Order of two Bloch levels at H in a hexagonal lattice with space group P6̄m2

A particle in the infinite continuum has H = −∇² + V, with

V = −0.5 C₁ − 0.5 C₂
C₁ = sin x − sin y − sin(x − y)
C₂ = [sin x − sin y − sin(x − y)] cos z

The coordinates are the phases bᵢ·r of the cell's reciprocal basis, so ∇² = ∂x² + ∂x∂y + ∂y² + 1.5∂z², with energies in units of ħ²b₁²/2m. Reciprocal vectors G = (h, j, l) have integer entries, and |G|² = h² + hj + j² + 1.5l².

At Bloch vectors ±k, with k = (1/3, 1/3, 1/2), sector A is odd under (x, y, z) → (−y, −x, z) and (x, x − y, −z). Sector B is even under (−x + y, y, −z), and odd under (−y, −x, z). Bound their lowest levels, E_A and E_B, and Δ = E_B − E_A.

Bounds are rounded outwards (lower ones down, upper ones up), and each term in a sum's upper bound is rounded up. Percentages, and bounds on Δ for this V, come from the printed numbers.

Term by term V ≥ −(0.5×3 + 0.5×3) = −3, and subdividing the cell proves V ≥ v = −2.6.

Sector A has symmetrized waves of kinetic energy 17/24, 41/24, 65/24, …, of which three are needed.

function | kinetic energy t | mean square
f₁ = [sin(2x/3 − y/3) − sin(x/3 − 2y/3) − sin(x/3 + y/3)] cos(z/2) | 17/24 | 3/4
f₂ = [cos(5x/3 − 4y/3) − cos(5x/3 − y/3) − cos(4x/3 − 5y/3) + cos(4x/3 + y/3) + cos(x/3 − 5y/3) − cos(x/3 + 4y/3)] cos(z/2) | 65/24 | 3/2
f₃ = [cos(5x/3 − 4y/3) − cos(5x/3 − y/3) − cos(4x/3 − 5y/3) + cos(4x/3 + y/3) + cos(x/3 − 5y/3) − cos(x/3 + 4y/3)] cos(3z/2) | 137/24 | 3/2

C₁f₁ = (1/2) f₂
C₂f₁ = (1/4) f₂ + (1/4) f₃
Vf₁ = −0.375 f₂ − 0.125 f₃

So f₁ has energy θ = 17/24, and squared couplings (after normalization) w₂ = 0.375²×2 = 0.28125 and w₃ = 0.125²×2 = 0.03125. W = V − v is nonnegative with mean 2.6 in f₁, so Cauchy–Schwarz gives W ≥ |Wf₁⟩⟨Wf₁|/⟨f₁, Wf₁⟩ (Aronszajn). This rank-one term lifts the lowest level of −∇² + v from −227/120 to at least E, for any E between that and the next level, −107/120, at which Σ w/(t + v − E) ≤ 2.6²/(E + 227/120) − 2.6. At E = −0.9 the left side is 0.28125/(121/120) + 0.03125/(481/120) ≤ 0.279 + 0.008 = 0.287 and the right is at least 4.216, so E_A ≥ −0.9. V averages 0 in f₂, so f₁ + u f₂ has energy (17/24 − 1.5 u + (65/12) u²)/(1 + 2 u²), and u = 0.18 gives E_A ≤ 0.58.

Sector B starts at t = 17/24, 41/24, 65/24, …, of which three are needed.

function | t | mean square
g₁ = [sin(2x/3 − y/3) − sin(x/3 − 2y/3) − sin(x/3 + y/3)] sin(z/2) | 17/24 | 3/4
g₂ = [cos(5x/3 − 4y/3) − cos(5x/3 − y/3) − cos(4x/3 − 5y/3) + cos(4x/3 + y/3) + cos(x/3 − 5y/3) − cos(x/3 + 4y/3)] sin(z/2) | 65/24 | 3/2
g₃ = [cos(5x/3 − 4y/3) − cos(5x/3 − y/3) − cos(4x/3 − 5y/3) + cos(4x/3 + y/3) + cos(x/3 − 5y/3) − cos(x/3 + 4y/3)] sin(3z/2) | 137/24 | 3/2

C₁g₁ = (1/2) g₂
C₂g₁ = −(1/4) g₂ + (1/4) g₃
Vg₁ = −0.125 g₂ − 0.125 g₃

Here θ = 17/24, and w₂ = 0.125²×2 = 0.03125 and w₃ = 0.125²×2 = 0.03125. Now W has mean 2.6, and E = −0.9 lies between −227/120 and −107/120. The sum is 0.03125/(121/120) + 0.03125/(481/120) ≤ 0.031 + 0.008 = 0.039, against 2.6²/(119/120) − 2.6 ≥ 4.216, so E_B ≥ −0.9. V averages 0 in g₂, so g₁ + u g₂ has energy (17/24 − 0.5 u + (65/12) u²)/(1 + 2 u²), and u = 0.062 gives E_B ≤ 0.70.

So far −1.48 ≤ Δ ≤ 1.6, which leaves the order open. Now let P project on a sector's n functions of least kinetic energy, listed above or not. Ritz's upper bound ignores the rest. Schur's lower bound keeps the couplings to them, but lowers V to −2.6 among them. Aronszajn's lowers W = V + 2.6 ≥ 0 to WP(PWP)⁻¹PW, and also bounds the second level, which Temple's inequality needs.

sector | n | Ritz (upper) | Schur | Aronszajn | Temple | (upper − best lower)/splitting | time
A | 1 | 0.71 | −0.90 | −0.90 | no bound | 1054% | 4 ms
A | 4 | 0.556 | 0.509 | 0.514 | 0.382 | 27% | 5 ms
A | 11 | 0.5368 | 0.5296 | 0.5302 | 0.5042 | 4.3% | 5 ms
A | 25 | 0.532354 | 0.532272 | 0.532275 | 0.531438 | 0.052% | 6 ms
A | 60 | 0.53228643 | 0.53228626 | 0.53228626 | 0.53228294 | 0.00011% | 11 ms
B | 1 | 0.71 | −0.90 | −0.90 | no bound | 1054% | 4 ms
B | 4 | 0.693 | 0.677 | 0.678 | 0.609 | 9.8% | 4 ms
B | 11 | 0.68533 | 0.68487 | 0.68488 | 0.68295 | 0.29% | 5 ms
B | 25 | 0.685035 | 0.685017 | 0.685017 | 0.684855 | 0.012% | 6 ms
B | 60 | 0.68502008 | 0.68502004 | 0.68502004 | 0.68501943 | 2.6×10⁻⁵% | 11 ms

Hence 0.15273361 ≤ Δ ≤ 0.15273382, and A is lower. Among all the levels at this k (uncertified), E_A is band 3 and E_B is band 4.

First-order perturbation theory gives Δ = 0, missing the splitting. Second order gives 17/24 − 0.28125/2 − 0.03125/5 ≈ 0.56146 for A, which is provably too high, by about 19% of |Δ|. For B it gives 17/24 − 0.03125/2 − 0.03125/5 ≈ 0.68646, which is provably too high, by about 0.94% of |Δ|.

By Hellmann–Feynman, ⟨C⟩ is a level's slope in that term's amplitude. Every term has mean 0 in f₁ and g₁. The means in the converged states are uncertified.

term | mean in state A | in state B
C₁ | 0.51 | 0.14
C₂ | 0.31 | −0.04

Removing any one term leaves a proved |Δ| ≤ 0.000001.